Delsarte–Yudin and Cohn–Woo three-point bounds for 31 axes on ℝP⁸ with the Yukawa repulsion exp(−1.5r)/r

N = 31 undirected axes in ℝ⁹ act as classical particles. Two at an angle θ have the distance r = sin θ. The energy E sums exp(−1.5r)/r over all 465 pairs, and E₀ is its minimum.

Bounds are rounded outwards (lower ones down, upper ones up). The percentages that pairs and triples leave or close come from the printed bounds.

Write exp(−1.5r)/r as f(t), with t = cos²θ. The zonal polynomials of ℝP⁸ are P₁ = (9t − 1)/8, P₂ = (143t² − 66t + 3)/80, P₃ = (221t³ − 195t² + 39t − 1)/64, P₄ = (969t⁴ − 1292t³ + 510t² − 60t + 1)/128, … By the addition theorem, each structure factor S_k = 1 + (2/31) Σ_pairs P_k(t) is a sum of squares. For h = Σ c_k P_k,
E = 480.5 c₀ − 15.5 h(1) + Σ_pairs (f − h) + 15.5 Σ_(k≥1) c_k S_k,
so E₀ ≥ 480.5 c₀ − 15.5 h(1) if h ≤ f and c₁, c₂, … ≥ 0.

Where should h touch f? The uniform moments are ⟨t^j⟩ = 1/9, 1/33, … If S₁ to S_m vanished, a particle's 30 partners would have Σ t^j = 31⟨t^j⟩ − 1 = 22/9, −2/33, … up to j = m. Rule m, the Gauss or Radau quadrature for these sums, puts w partners at each root t of a polynomial. As f's derivatives are nonnegative, its Hermite interpolant there is an h ≤ f. Each has c_k ≥ 0, and proves E₀ ≥ 15.5 Σ w f. The last column is the rule's own 1 + Σ w P_(m+1)(t), which no real configuration can make negative. All entries are calculated from the unrounded t and w.
m | polynomial | t (w) | f(t) | lower bound | S_(m+1)
1 | 135t − 11 | 0.081 (30) | 0.2478 | 115.231 | 0.46
At m = 2, the rule has a root outside (0, 1). Rule 1 has S₃ = 1.5, S₄ = 0.73, S₅ = 1.1, S₆ = 0.97, S₇ = 0.98, and nothing negative up to k = 12, so by duality those degrees add nothing.

The tangent at t = 0.08 is, to 5 decimals,
h = 0.24732 + 0.3278(t − 0.08)
= 0.2211 + 0.3278t
= 0.25752 + 0.29138 P₁.
Here f − h = (t − 0.08)² f⁽²⁾(ξ)/2 ≥ 0, h(1) = 0.5489 and E₀ ≥ 115.23.

Rule 1 needs equiangular axes with Σ_z (x·z)(z·y) = (31/9) x·y. Among the 29 triangles on a pair, positive minus negative products of cosines would number (13/9)/√t = 5.0602, so 17.0301 would be positive, which isn't an integer. About one particle, each of its partners would see others at azimuthal cosines 0.222 (×17.03), −0.399 (×11.97), so (from the unrounded values) their structure factors on S⁷ would start 0, 0, 0.6, 0.42, 1.56, 1.45.

For three distinct particles x, y, z let u = x·y, v = x·z, p = y·z − uv and q = (1 − u²)(1 − v²). The zonal polynomials of the azimuths about x become Q₀ = 1, Q₁ = p, Q₂ = (8p² − q)/7, Q₃ = (10p³ − 3pq)/7, Q₄ = (40p⁴ − 20p²q + q²)/21, Q₅ = (56p⁵ − 40p³q + 5pq²)/21, … Averaged over triples, for i, j of the parity of k, M_k[i, j] = 29⟨u^i v^j Q_k⟩ + ⟨u^(i+j) (1 − u²)^k⟩ is positive semidefinite, by the same addition theorem, and the Gram determinant requires q ≥ p². A semidefinite program adds this up to total degree D, and interval arithmetic verifies its bound (D = 20 lost precision and is left out).
D | moments | nearest shells t (w) with w > 0.06, uncertified | lower bound | seconds
8 | 14 | 0.08 (30) | no gain | 0.1
12 | 33 | 0.08 (30) | no gain | 0.3
16 | 63 | 0.08 (30) | no gain | 1.3

The best of 1000 numerical descents has, numerically, 3 kinds of site (21 + 7 + 3), with t from 0.022 to 0.139. Its verified energy gives 115.231 ≤ E₀ ≤ 115.385. Random positions average 124.693, so the correlation energy (the amount that the upper bound saves) is 9.308. Pairs alone leave 1.7% of the correlation energy. Triples close 0% of that at D = 8, 0% at D = 12 and 0% at D = 16, leaving 1.7%.